Exactly solvable pieces for the SU(3) Heisenberg model on the stacked honeycomb lattice, J = (1, 1)

SU(3) spins, each with three colours, sit on the infinite stacked honeycomb lattice (identical layers directly above each other). Its 3D cell has two sites (A1, A2), and A2(−1,0,0) is A2 shifted by (−1,0,0) cells. Each cell's five bonds form two symmetry classes:
class 1, J₁ = 1: A1–A2, A1–A2(−1,0,0), A1–A2(0,−1,0) (in a layer, making sheets)
class 2, J₂ = 1: A1–A1(0,0,1), A2–A2(0,0,1) (between layers, making chains)
H = Σ J Pᵢⱼ counts each bond once, and Pᵢⱼ swaps two sites' colours. Bound the ground-state energy per site, e.

Decimal bounds are rounded outwards (lower ones down, upper ones up). Gaps and percentages come from the printed numbers.

Let pₖ be the mean of ⟨P⟩ over class k. The classes have 3/2 and 1 bonds per site, so e = (3/2)p₁ + p₂. An operator inequality on a small piece, averaged over its symmetry copies, constrains p₁ and p₂ in any state. Minimizing e under such constraints gives a lower bound. A piece's sites are numbered as listed. The sum C of all swaps within a set equals Σ (column − row) over the boxes of its Young diagram, which has at most three rows, and subsets' diagrams combine by the Littlewood–Richardson rule. Diagrams are given by row lengths, in the order of the C terms.

Single bonds allow −1 ≤ p₁, p₂ ≤ 1, so e ≥ −5/2, with the optimum p = (−1, −1).

Stars.
(a) On the five-arm star {A1, A2, A1(0,0,1), A1(0,0,−1), A2(−1,0,0), A2(0,−1,0)}, P₁₂+P₁₃+P₁₄+P₁₅+P₁₆ = C(1…6) − C(2…6) has minimum −2, at [3,2,1] [3,2] (C = 0, 2) and [4,1,1] [4,1] (C = 3, 5), and next −1, for example at [2³] [2,2,1] (C = −3, −2). Its bonds 1–2, 1–5, 1–6 (class 1) and 1–3, 1–4 (class 2) give 3p₁ + 2p₂ ≥ −2, which the last optimum's −5 violates.
By (a), e = (1/2)(3p₁ + 2p₂) ≥ −1, now at p = (−2/3, 0).

Complete multipartite pieces.
(b) On the square {A1, A2(0,0,1), A2, A1(0,0,1)} (opposite corners first), P₁₃+P₁₄+P₂₃+P₂₄ = C(1…4) − C(3,4) − C(1,2) has minimum −2, at [2,1,1] [2] [1,1] (C = −2, 1, −1) and [2,2] [2] [2] (C = 0, 1, 1), up to swapping like groups of sites, and next 0, for example at [2,1,1] [1,1] [1,1] (C = −2, −1, −1). Its bonds 1–3, 2–4 (class 1) and 1–4, 2–3 (class 2) give 2p₁ + 2p₂ ≥ −2, which the last optimum's −4/3 satisfies.
They gain nothing, as p = (−2/3, 0) still satisfies the one inequality kept for these pieces.

Trial states give upper bounds.
A group of n sites, antisymmetrized in n colours, has P = −1 inside. Between groups of n and m sites with s colours in common, ⟨P⟩ = s/(nm).
Colour {A1, A2(0,−1,0)} with 1,2, {A2} with 3, {A1(0,0,1)} with 3 and {A1(0,0,2), A2(−1,0,2)} with 1,2, and repeat by (1,0,0), (0,1,1) and (0,1,−2). Then p₁ = (2 × (−1) + 6 × 0 + 1/2)/9 = −1/6 and p₂ = (4 × 0 + 2 × 1/2)/6 = 1/6, so e ≤ −1/12 < −0.0833.
Colour {A1, A2(−1,0,0), A2(0,−1,0)} with 1,2,3 and {A2, A1(1,0,0), A1(0,1,0)} with 1,2,3, and repeat by (1,0,1), (1,−1,−1) and (0,1,−1). Then p₁ = (4 × (−1) + 5 × 1/3)/9 = −7/27 and p₂ = 1/3, so e ≤ −1/18 < −0.0555.
Random colours have e = 5/6, and the first state gains 11/12 on that.

Each row keeps the pieces above it, except in the last column. Gaps run from the exact fractions above to the −1/12 of the first state, relative to that gain.
pieces added | inequalities kept for these pieces (the strongest for each left side) | e ≥ | gap | e ≥ from these and single bonds
single bonds | 4 | −2.5000 | 264% | −2.5000
stars | 7 | −1.0000 | 100% | −1.0000
complete multipartite pieces | 1 | −1.0000 | 100% | −1.5000
The last column also rests on:
  for complete multipartite pieces, e = (1/2)p₁ + (1/2)(2p₁ + 2p₂) ≥ −1/2 − 1 = −3/2
Of the inequalities kept in all rows together, six aren't printed above, as no bound in the table needs them.

So −1.0000 ≤ e ≤ −0.0833. With e ≤ −1/12, the inequalities above force p₁ ≤ 0.612.

With unweighted pieces alone, the bound depends on the number of colours as follows:
colours | inequalities that decide | e ≥
2 | 3p₁ + 2p₂ ≥ −1 (five-arm star) | −1/2
3 | 3p₁ + 2p₂ ≥ −2 (five-arm star) | −1
4 | 3p₁ + 2p₂ ≥ −3 (five-arm star) | −3/2
5 | 3p₁ + 2p₂ ≥ −4 (five-arm star) | −2
6 or 8 | p₁ ≥ −1 (bond); p₂ ≥ −1 (bond) | −5/2